BHe⁶⁺ at a bond length of 0.25: a two-sided bound from Temple's inequality, and the terms that raise the lower bound

An electron moves around two fixed nuclei on the z axis: A, of charge 5, at z = −0.125, and B, of charge 2, at z = 0.125. The boron nucleus is A, not B. The electron's distances are a from A and b from B. E is the ground-state energy. In atomic units, without the constant Coulomb energy between A and B,
  H = −∇²/2 + V, with V = −5/a − 2/b.
The task is to bound E from both sides, without a basis set. Proved bounds are rounded outwards at each step, starting from unrounded values. The window and the final percentages come from the printed energies, and a number after “at most” is rounded up.

The configurations are |a − b| ≤ 0.25 ≤ a + b. Let c = (a² + b² − 0.0625)/(2ab), the cosine of the angle between the directions to A and B. The lowest state is unique and has no nodes, so it is a function of a and b. With Δ = ∇²,
  |∇a|² = 1, |∇b|² = 1, ∇a·∇b = c, Δa = 2/a, Δb = 2/b.

Let E₁ be the next level among states of this form, or the start of their continuum if there is none. On these states (H − E)(H − E₁) ≥ 0, as no level lies between. For a trial state with mean ⟨H⟩ < E₁ and variance σ² = ⟨H²⟩ − ⟨H⟩², that gives
  ⟨H⟩ − σ²/(E₁ − ⟨H⟩) ≤ E ≤ ⟨H⟩ (Temple's inequality).
E₁ may be replaced by a proved lower bound that is still above ⟨H⟩, but not by a variational estimate, which is too high. So first bound E₁ from below.

Give the nuclei shares κ₁ and κ₂ of the kinetic energy, with κ₁ + κ₂ = 1. The two parts are hydrogen-like, with levels −25/(2κ₁n²) and −2/(κ₂n²) for n ≥ 1. At the best split, these add up to −(5/n₁ + 2/n₂)²/2. By Weyl's inequality, n₁ = n₂ = 1 bounds the lowest level, and n₁ = 2, n₂ = 1 the second. This proves E₁ ≥ −10.125.

That argument ignores how much the two nuclei's lowest orbitals overlap. The Birman–Schwinger principle uses it. Let T = (k² − ∇²)/2. The eigenvalues of T⁻¹(1/a) are 1/(kn) for n ≥ 1, and the largest belongs to the Sturmian exp(−ka). So in the inner product ⟨f|T|g⟩,
  kT⁻¹(5/a + 2/b) ≤ 7/2 + (5Π₁ + 2Π₂)/2,
where Π₁ and Π₂ project on the two nuclei's Sturmians. Their overlap is O = (1 + w) exp(−w), with w = 0.25k, so the second largest eigenvalue of 5Π₁ + 2Π₂ is Λ = 3.5 − √(2.25 + 10O²). At most one level lies below −k²/2 if 7/2 + Λ/2 ≤ k. Iterate, working from unrounded values and rounding k up:
  k | O | Λ | 7/2 + Λ/2
  4.5 | 0.6899 | 0.8525 | 3.9262
  3.93 | 0.7422 | 0.7146 | 3.8573
  3.86 | 0.7486 | 0.6974 | 3.8487
  3.85 | 0.7496 | 0.6950 | 3.8475
The condition holds at k = 3.85, which proves E₁ ≥ −7.5.

The better of these is E₁ ≥ −7.5. Now take ψ = P exp(−S). For any function g,
  H(g exp(−S)) = (Wg + ∇S·∇g − Δg/2) exp(−S), with W = V + ΔS/2 − |∇S|²/2.
The variance is the mean square of Hψ/ψ − ⟨H⟩, the deviation of the local energy. Each round shows how much of it lies in a few regions, but chooses its term by scanning a fixed list of 19 terms for P and 3 for S. A constant in a denominator is tried at two values, and the better is used. Terms are ranked by the lower bound that they give. The best term, one of the next four, the one with the lowest ⟨H⟩ and a few drawn at random are shortlisted and optimized more thoroughly, and the best of them is kept. A large variational calculation, which is no part of the proof, is done first to set the regions and the constants, to measure gains and to judge when to stop.
The tables below are only computed. Those of the shortlists use unrounded values, and leave out near-ties with the best. For each state that is kept, P is optimized again after S is rounded, and ⟨H⟩ and σ² are enclosed by quadrature with rigorous error bounds.

Start with S = 4.8a + 1.2b and P = 1. The local energy is
  W = −0.2/a − 0.8/b − 12.24 − 5.76c,
so its mean and variance follow from those of its terms, which are shown rounded:
  term | mean | covariances with the terms so far
  1/a | 5.4678 | 27.69
  1/b | 3.8711 | 1.25, 8.470
  c | 0.55647 | −0.920, −0.679, 0.1917
Then ⟨H⟩ ≈ −19.6357 and σ² ≤ 4.92. Temple's correction is at most 4.92/12.1 ≤ 0.407, which proves −20.043 ≤ E ≤ −19.635.

Round 1. Of four regions, which may overlap, those with the most variance are:
  region | probability | share of σ² | mean deviation there
  a < 0.1 | 9% | 22% | 0.1
  b < 0.1 | 3% | 52% | −5.5
  c < −0.2 | 8% | 34% | 2.5
With S = αa + βb, some shortlisted terms for P have these values of ∇S·∇g − Δg/2:
  g = (a − b)²: −2(a − b)/a + 2(a − b)/b + 2(c − 1) + 2α(1 − c)(a − b) + 2β(a − b)(c − 1)
  g = ab: −a/b − b/a − c + αb + βa + αac + βbc
With all the parameters optimized again for each shortlisted term:
  term | its coefficient | ⟨H⟩ | σ² | lower bound
  (a − b)² in P | 1.2 | −19.66162 | 0.282 | −19.6848
  (a − b)²/(a + b) in P | 0.25 | −19.64130 | 1.28 | −19.7465
  (a − b)² in S | −1.1 | −19.66149 | 0.296 | −19.6858
  ab in P | −1.2 | −19.45433 | 5.72 | −19.932
Keep (a − b)² in P. Rounded, S = 4.5a + 1.37b and P = 1 + 1.2(a − b)².
Then ⟨H⟩ ≈ −19.66172 and σ² ≤ 0.282. Temple's correction is at most 0.282/12.1 ≤ 0.0234, which proves −19.6852 ≤ E ≤ −19.6617.

Round 2. Of four regions, which may overlap, those with the most variance are:
  region | probability | share of σ² | mean deviation there
  a < 0.1 | 9% | 16% | −0.45
  b < 0.1 | 3% | 17% | 0.2
  a > 0.5 | 8% | 23% | 0.85
With S = αa + βb, some shortlisted terms for P have these values of ∇S·∇g − Δg/2:
  g = 1/(a + b): 1/(a(a + b)²) + 1/(b(a + b)²) − α(1 + c)/(a + b)² − β(1 + c)/(a + b)² − 2(1 + c)/(a + b)³
  g = 1/(0.5 + b)³: 3/(b(0.5 + b)⁴) − 3β/(0.5 + b)⁴ − 3αc/(0.5 + b)⁴ − 6/(0.5 + b)⁵
  g = 1/(0.3 + a + b): 1/(a(0.3 + a + b)²) + 1/(b(0.3 + a + b)²) − α(1 + c)/(0.3 + a + b)² − β(1 + c)/(0.3 + a + b)² − 2(1 + c)/(0.3 + a + b)³
  g = (a + b)³: −3(a + b)²/a − 3(a + b)²/b − 6(1 + c)(a + b) + 3α(1 + c)(a + b)² + 3β(1 + c)(a + b)²
  g = b: −1/b + β + αc
With all the parameters optimized again for each shortlisted term:
  term | its coefficient | ⟨H⟩ | σ² | lower bound
  1/(a + b) in P | −0.0074 | −19.66852 | 0.117 | −19.6781
  ab in P | −0.39 | −19.66753 | 0.142 | −19.6792
  1/(0.5 + b)³ in P | −0.0034 | −19.66314 | 0.254 | −19.6840
  1/(0.3 + a + b) in P | −0.045 | −19.66951 | 0.0941 | −19.6772
  (a + b)³ in P | −0.041 | −19.66720 | 0.184 | −19.6824
  b in P | 1.0 | −19.66602 | 0.119 | −19.6758
Keep b in P, although 1/(0.3 + a + b) in P gives a lower ⟨H⟩. Rounded, S = 4.47a + 2.2b and P = 1 + 1.5(a − b)² + 0.99b.
Then ⟨H⟩ ≈ −19.666163 and σ² ≤ 0.119. Temple's correction is at most 0.119/12.1 ≤ 0.00984, which proves −19.67601 ≤ E ≤ −19.66616.

Round 3. Of four regions, which may overlap, those with the most variance are:
  region | probability | share of σ² | mean deviation there
  a < 0.1 | 9% | 26% | −0.30
  a > 0.5 | 8% | 10% | 0.34
  c < −0.2 | 8% | 6% | 0.08
With S = αa + βb, some shortlisted terms for P have these values of ∇S·∇g − Δg/2:
  g = 1/(0.5 + a): 1/(a(0.5 + a)²) − α/(0.5 + a)² − βc/(0.5 + a)² − 1/(0.5 + a)³
  g = a²: −3 + 2αa + 2βac
  g = (a + b)²: −2(a + b)/a − 2(a + b)/b − 2(1 + c) + 2α(1 + c)(a + b) + 2β(1 + c)(a + b)
With all the parameters optimized again for each shortlisted term:
  term | its coefficient | ⟨H⟩ | σ² | lower bound
  1/(0.5 + a) in P | −0.070 | −19.669397 | 0.0331 | −19.67212
  a² in P | −0.45 | −19.668992 | 0.0373 | −19.67205
  (a + b)² in P | −0.12 | −19.667911 | 0.0654 | −19.67329
  (a − b)⁴ in S | no gain (meaning under about 1% of what is left to gain)
  1/(0.3 + a + b) in P | −0.033 | −19.668444 | 0.0596 | −19.67334
Keep a² in P, although 1/(0.5 + a) in P gives a lower ⟨H⟩. Rounded, S = 4.42a + 2.1b and P = 1 + 1.58(a − b)² + 0.9b − 0.43a².
Then ⟨H⟩ ≈ −19.669085 and σ² ≤ 0.0364. Temple's correction is at most 0.0364/12.1 ≤ 0.00301, which proves −19.67210 ≤ E ≤ −19.66908.

Round 4. Of four regions, which may overlap, those with the most variance are:
  region | probability | share of σ² | mean deviation there
  a < 0.1 | 9% | 12% | −0.04
  a > 0.5 | 7% | 46% | −0.40
  c < −0.2 | 8% | 13% | 0.06
With S = αa + βb, some shortlisted terms for P have these values of ∇S·∇g − Δg/2:
  g = a(a − b)²: 2a²/b − 9a − b²/a + 6b + 4ac − 2bc + 3αa² − 4αab + αb² − 2βa² + 2βab − 2αa²c + 2αabc + 3βa²c − 4βabc + βb²c
  g = 1/(0.5 + b)²: 2/(b(0.5 + b)³) − 2β/(0.5 + b)³ − 2αc/(0.5 + b)³ − 3/(0.5 + b)⁴
  g = 1/(0.1 + a): 1/(a(0.1 + a)²) − α/(0.1 + a)² − βc/(0.1 + a)² − 1/(0.1 + a)³
With all the parameters optimized again for each shortlisted term:
  term | its coefficient | ⟨H⟩ | σ² | lower bound
  a(a − b)² in P | 0.41 | −19.669465 | 0.0255 | −19.67156
  1/(0.5 + b)² in P | −0.0027 | −19.668952 | 0.0372 | −19.67201
  (a − b)²/(a + b) in P | −0.047 | −19.669561 | 0.0211 | −19.67130
  1/(0.1 + a) in P | −0.0011 | −19.669783 | 0.0214 | −19.67154
  1/(0.3 + a + b) in P | −0.011 | −19.669276 | 0.0320 | −19.67191
Keep (a − b)²/(a + b) in P, although 1/(0.1 + a) in P gives a lower ⟨H⟩. Rounded, S = 4.44a + 2.13b and P = 1 + 1.76(a − b)² + 0.92b − 0.34a² − 0.047(a − b)²/(a + b).
Then ⟨H⟩ ≈ −19.669615 and σ² ≤ 0.0205. Temple's correction is at most 0.0205/12.1 ≤ 0.00170, which proves −19.67132 ≤ E ≤ −19.66961.

Round 5. Of four regions, which may overlap, those with the most variance are:
  region | probability | share of σ² | mean deviation there
  b < 0.1 | 3% | 18% | 0.18
  a > 0.5 | 7% | 48% | −0.29
  c < −0.2 | 8% | 14% | 0.04
With S = αa + βb, some shortlisted terms for P have these values of ∇S·∇g − Δg/2:
  g = (a − b)⁴: −4(a − b)³/a + 4(a − b)³/b + 12(a − b)²(c − 1) + 4α(1 − c)(a − b)³ + 4β(a − b)³(c − 1)
  g = 1/(0.2 + b)³: 3/(b(0.2 + b)⁴) − 3β/(0.2 + b)⁴ − 3αc/(0.2 + b)⁴ − 6/(0.2 + b)⁵
  g = 1/(0.2 + b): 1/(b(0.2 + b)²) − β/(0.2 + b)² − αc/(0.2 + b)² − 1/(0.2 + b)³
With all the parameters optimized again for each shortlisted term:
  term | its coefficient | ⟨H⟩ | σ² | lower bound
  (a − b)² in S | no gain
  (a − b)⁴ in P | 0.57 | −19.669485 | 0.0195 | −19.67109
  (a + b)³ in P | 0.044 | −19.670259 | 0.00783 | −19.67090
  1/(0.2 + b)³ in P | 0.000045 | −19.669806 | 0.0158 | −19.67111
  1/(0.2 + b) in P | 0.0034 | −19.669759 | 0.0172 | −19.67117
Keep (a + b)³ in P. Rounded, S = 4.42a + 2.2b and P = 1 + 1.84(a − b)² + 1.02b − 0.5a² − 0.0456(a − b)²/(a + b) + 0.04(a + b)³.
Then ⟨H⟩ ≈ −19.6702614 and σ² ≤ 0.00798. Temple's correction is at most 0.00798/12.1 ≤ 6.60×10⁻⁴, which proves −19.670922 ≤ E ≤ −19.670261.
Only five rounds were planned, so stop here.

The window is 6.6×10⁻⁴ wide, at most 3.4×10⁻⁵ of the binding energy below the continuum at 0. The large variational calculation gives E ≈ −19.670401 and E₁ ≤ −6.4 (computed). So 79% of the window lies below E, and a better bound on E₁ could cut Temple's correction by at most 9%.